Glauber dynamics of the Ising antiferromagnet on the tetragonal lattice

Every site of the tetragonal lattice (each site has 4 in-plane bonds and 2 interlayer bonds) has a spin + or −. A configuration's weight has a factor 4/5 per in-plane bond with equal spins and 3/4 per interlayer bond with equal spins. At rate 1 each site is redrawn given the rest. Bound the generator's least nonzero decay rate Δ, for all large periodic systems whose sides are multiples of 6 cells.

All bounds and ranges are rounded outwards (lower limits down, upper ones up). The percentage width comes from the printed bounds.

Dobrushin's bound. A one-site difference between two coupled copies heals at rate 1. It spreads to a neighbour no faster than its influence, the total variation by which it changes that neighbour's law. So Δ ≥ 1 − Σ influence. Throughout, outside neighbours are treated as independent, even if shared or adjacent, which only adds cases. A site's law, as one neighbour (the partner) changes, with one row for each value of its odds:
other neighbours | odds +:− without the partner | P(+) if the partner is +, − | influence (decimals rounded up)
in-plane bond (largest only):
in-plane +++, interlayer +− | 64:125 | 256/881, 16/41 | 0.0997
in-plane +++, interlayer −− | 1024:1125 | 4096/9721, 256/481 | 0.1109
in-plane ++−, interlayer +− | 4:5 | 16/41, 1/2 | 9/82
in-plane ++−, interlayer −− | 64:45 | 256/481, 16/25 | 0.1078
in-plane +−−, interlayer ++ | 45:64 | 9/25, 225/481 | 0.1078
in-plane +−−, interlayer +− | 5:4 | 1/2, 25/41 | 9/82
in-plane −−−, interlayer ++ | 1125:1024 | 225/481, 5625/9721 | 0.1109
in-plane −−−, interlayer +− | 125:64 | 25/41, 625/881 | 0.0997
interlayer bond (largest only):
in-plane ++++, interlayer − | 1024:1875 | 256/881, 4096/9721 | 0.1308
in-plane +++−, interlayer + | 12:25 | 9/34, 16/41 | 175/1394
in-plane +++−, interlayer − | 64:75 | 16/41, 256/481 | 0.1420
in-plane ++−−, interlayer + | 3:4 | 9/25, 1/2 | 7/50
in-plane ++−−, interlayer − | 4:3 | 1/2, 16/25 | 7/50
in-plane +−−−, interlayer + | 75:64 | 225/481, 25/41 | 0.1420
in-plane +−−−, interlayer − | 25:12 | 25/41, 25/34 | 175/1394
in-plane −−−−, interlayer + | 1875:1024 | 5625/9721, 625/881 | 0.1308
With the largest influences rounded up, 1 − (4·0.1109 + 2·0.142) gives Δ ≥ 0.2724.

Pairs. Minus the generator is a sum H of projectors hₓ = 1 − (conditional average over site x), which commute unless adjacent, so H² ≥ H + Σ{h,h′} over bonds. Also {h,h′} ≥ −c(h + h′), with c the two sites' maximal correlation given the rest. The largest distinct values:
bond | their odds without each other | joint weights | c²
in-plane | 1024:1125, 1024:1125 | [[1048576,1440000], [1440000,1265625]] | 0.01229
interlayer | 64:75, 64:75 | [[4096,6400], [6400,5625]] | 0.02016
So the largest c on each bond equals the largest influence, and this gains nothing on Dobrushin.

Clusters. A semidefinite program shares the products in H² among the bonds and the connected sets of k sites, so that each set's Σb{h,h′} + Σah is ≥ 0 for every boundary. Then Δ ≥ 1 − Σa, summed over the sets that contain a site.
k | shapes | boundary cases | Δ ≥ (each a constant) | Δ ≥ (each a depends on the neighbours) | unknowns in the latter | seconds
2 | 2 | 133 | 0.2725 | 0.302 | 44 | 0.07
3 | 3 | 2070 | 0.278 | 0.310 | 213 | 3
Without the positive products of non-neighbours, k = 3 gives 0.308.

Upper bound. Δ ≤ ⟨H²⟩/⟨H⟩ for any test function. Take Σεₓuₓ, with u = 1, −1 on +, − and ε alternating in sign. With dₓ = hₓuₓ, the ratio is 1 + 2Σ_bonds Re(ε*ε′)⟨dd′⟩/Σ_sites |ε|²⟨d²⟩. Each average lies between its extremes over all boundary conditions of a surrounding patch:
patch | ⟨d²⟩ | ⟨dd′⟩ in-plane | ⟨dd′⟩ interlayer | Δ ≤
12 sites (0.03 s) | 0.835 to 0.931 | 0.0797 to 0.0977 | 0.104 to 0.127 | 0.435
14 sites (0.05 s) | 0.845 to 0.928 | 0.081 to 0.0973 | 0.106 to 0.126 | 0.423
20 sites (1 s) | 0.871 to 0.918 | 0.0843 to 0.0961 | 0.109 to 0.125 | 0.396
Per cell, the last is 1 + (−4·0.0843 − 2·0.109)/(0.918). So 0.310 ≤ Δ ≤ 0.396, a width of 22% of the upper bound.